The bottom of a frustrated band on an infinite decorated chain of four sites per cell

The operator cᵢ† puts a particle on site i. H is the sum of h over all shifts of the site numbers by multiples of 4. Enclose the lowest one-particle energy E₀ for
  (a) h = (−2c₁†c₂ + c₁†c₄ − 2c₂†c₃ + c₂†c₆ + c₃†c₅ − 2c₃†c₇ − 2c₄†c₆ + h.c.) − c₁†c₁ − c₂†c₂ + 2c₃†c₃
  (b) h = (2c₁†c₂ − c₁†c₄ + 2c₂†c₃ + 2c₂†c₆ + 2c₃†c₅ + 2c₃†c₇ + 2c₄†c₆ + h.c.) − c₁†c₁ + c₂†c₂ + c₃†c₃
  (c) h = (−c₁†c₂ + 2c₁†c₄ + 2c₂†c₃ + 2c₂†c₆ + c₃†c₅ + 2c₃†c₇ + c₄†c₆ + h.c.) − c₃†c₃ − c₄†c₄
  (d) h = (c₁†c₂ + c₁†c₄ + c₂†c₃ − c₂†c₆ − c₃†c₅ + c₃†c₇ + c₄†c₆ + h.c.) − c₁†c₁

Bounds are rounded outwards (lower ones down, upper ones up). Percentages come from the rounded numbers as printed.

(a) For amplitudes that gain a phase z = exp(ik) per cell, H becomes
  [−1, −2, z⁻¹, 1]
  [−2, −1 + z + z⁻¹, −2, −2z⁻¹]
  [z, −2, 2 − 2z − 2z⁻¹, 0]
  [1, −2z, 0, 0]
Making every hopping negative can only lower E₀, as replacing ψ by |ψ| shows. The least ratio Hψ/ψ of any positive ψ is then a lower bound (Barta). With all hoppings negative and z = 1, (3, 5, 3, 2) goes to (−18, −31, −19, −13), so E₀ ≥ −13/2 = −6.5.

With the true signs, and x = cos k in [−1, 1], the leading minors of H + 5.6 are
  4.6
  9.2x + 17.16 ≥ 7.96, least at x = −1
  −36.8x² + 7.28x + 107.416 ≥ 63.336, least at x = −1
  −246.08x² + 178.368x + 442.7296 ≥ 18.2816, least at x = −1
The last is never negative and the others are positive, so by Sylvester's criterion E₀ ≥ −5.6. But det(H + 5.5) = −238x² + 181.75x + 393.8125 is −25.9375 at x = −1, so a level lies below −5.5.

Hence −5.6 ≤ E₀ ≤ −5.5, a gap of 1.8% of the upper bound's depth below the spectrum's mean (at 0). Numerically (uncertified) E₀ ≈ −5.5597, so the upper bound has 60% of the slack.

(b) Now H(z) is
  [−1, 2, 2z⁻¹, −1]
  [2, 1 + 2z + 2z⁻¹, 2, 2z⁻¹]
  [2z, 2, 1 + 2z + 2z⁻¹, 0]
  [−1, 2z, 0, 0]
With all hoppings negative and z = 1, (5, 7, 6, 3) goes to (−34, −49, −42, −19), so E₀ ≥ −7.

With the true signs, the leading minors of H + 6.6 are
  5.6
  22.4x + 38.56 ≥ 16.16, least at x = −1
  89.6x² + 324.48x + 240.256 ≥ 5.376, least at x = −1
  575.36x² + 1930.368x + 1361.6896 ≥ 6.6816, least at x = −1
So E₀ ≥ −6.6. But det(H + 6.5) = 556x² + 1833x + 1260.6875 is −16.3125 at x = −1, so a level lies below −6.5.

Hence −6.6 ≤ E₀ ≤ −6.5, a gap of 1.5% of the upper bound's depth below the spectrum's mean (at 1/4). Numerically E₀ ≈ −6.5720, so the upper bound has 72% of the slack.

(c) Now H(z) is
  [0, −1, z⁻¹, 2]
  [−1, 2z + 2z⁻¹, 2, z⁻¹]
  [z, 2, −1 + 2z + 2z⁻¹, 0]
  [2, z, 0, −1]
With all hoppings negative and z = 1, (3, 7, 8, 3) goes to (−21, −50, −57, −16), so E₀ ≥ −50/7 ≥ −7.15.

With the true signs, the leading minors of H + 6.7 are
  6.7
  26.8x + 43.89 ≥ 17.09, least at x = −1
  107.2x² + 320.32x + 216.673 ≥ 3.553, least at x = −1
  515.04x² + 1577.824x + 1069.0861 ≥ 6.3021, least at x = −1
So E₀ ≥ −6.7. But det(H + 6.6) = 495.36x² + 1492.448x + 990.0816 is −7.0064 at x = −1, so a level lies below −6.6.

Hence −6.7 ≤ E₀ ≤ −6.6, a gap of 1.6% of the upper bound's depth below the spectrum's mean (at −1/2). Numerically E₀ ≈ −6.6542, so the upper bound has 54% of the slack.

(d) Now H(z) is
  [−1, 1, −z⁻¹, 1]
  [1, −z − z⁻¹, 1, z⁻¹]
  [−z, 1, z + z⁻¹, 0]
  [1, z, 0, 0]
With all hoppings negative and z = 1, (7, 9, 8, 4) goes to (−28, −37, −32, −16), so E₀ ≥ −37/9 ≥ −4.12.

With the true signs, the leading minors of H + 3.1 are
  2.1
  −4.2x + 5.51 ≥ 1.31, least at x = 1
  −8.4x² − 2x + 11.881 ≥ 1.481, least at x = 1
  −14.04x² − 4.2x + 20.7111 ≥ 2.4711, least at x = 1
So E₀ ≥ −3.1. But det(H + 3) = −12x² − 4x + 15 is −1 at x = 1, so a level lies below −3.

Hence −3.1 ≤ E₀ ≤ −3, a gap of 3.6% of the upper bound's depth below the spectrum's mean (at −1/4). Numerically E₀ ≈ −3.0311, so the lower bound has 69% of the slack.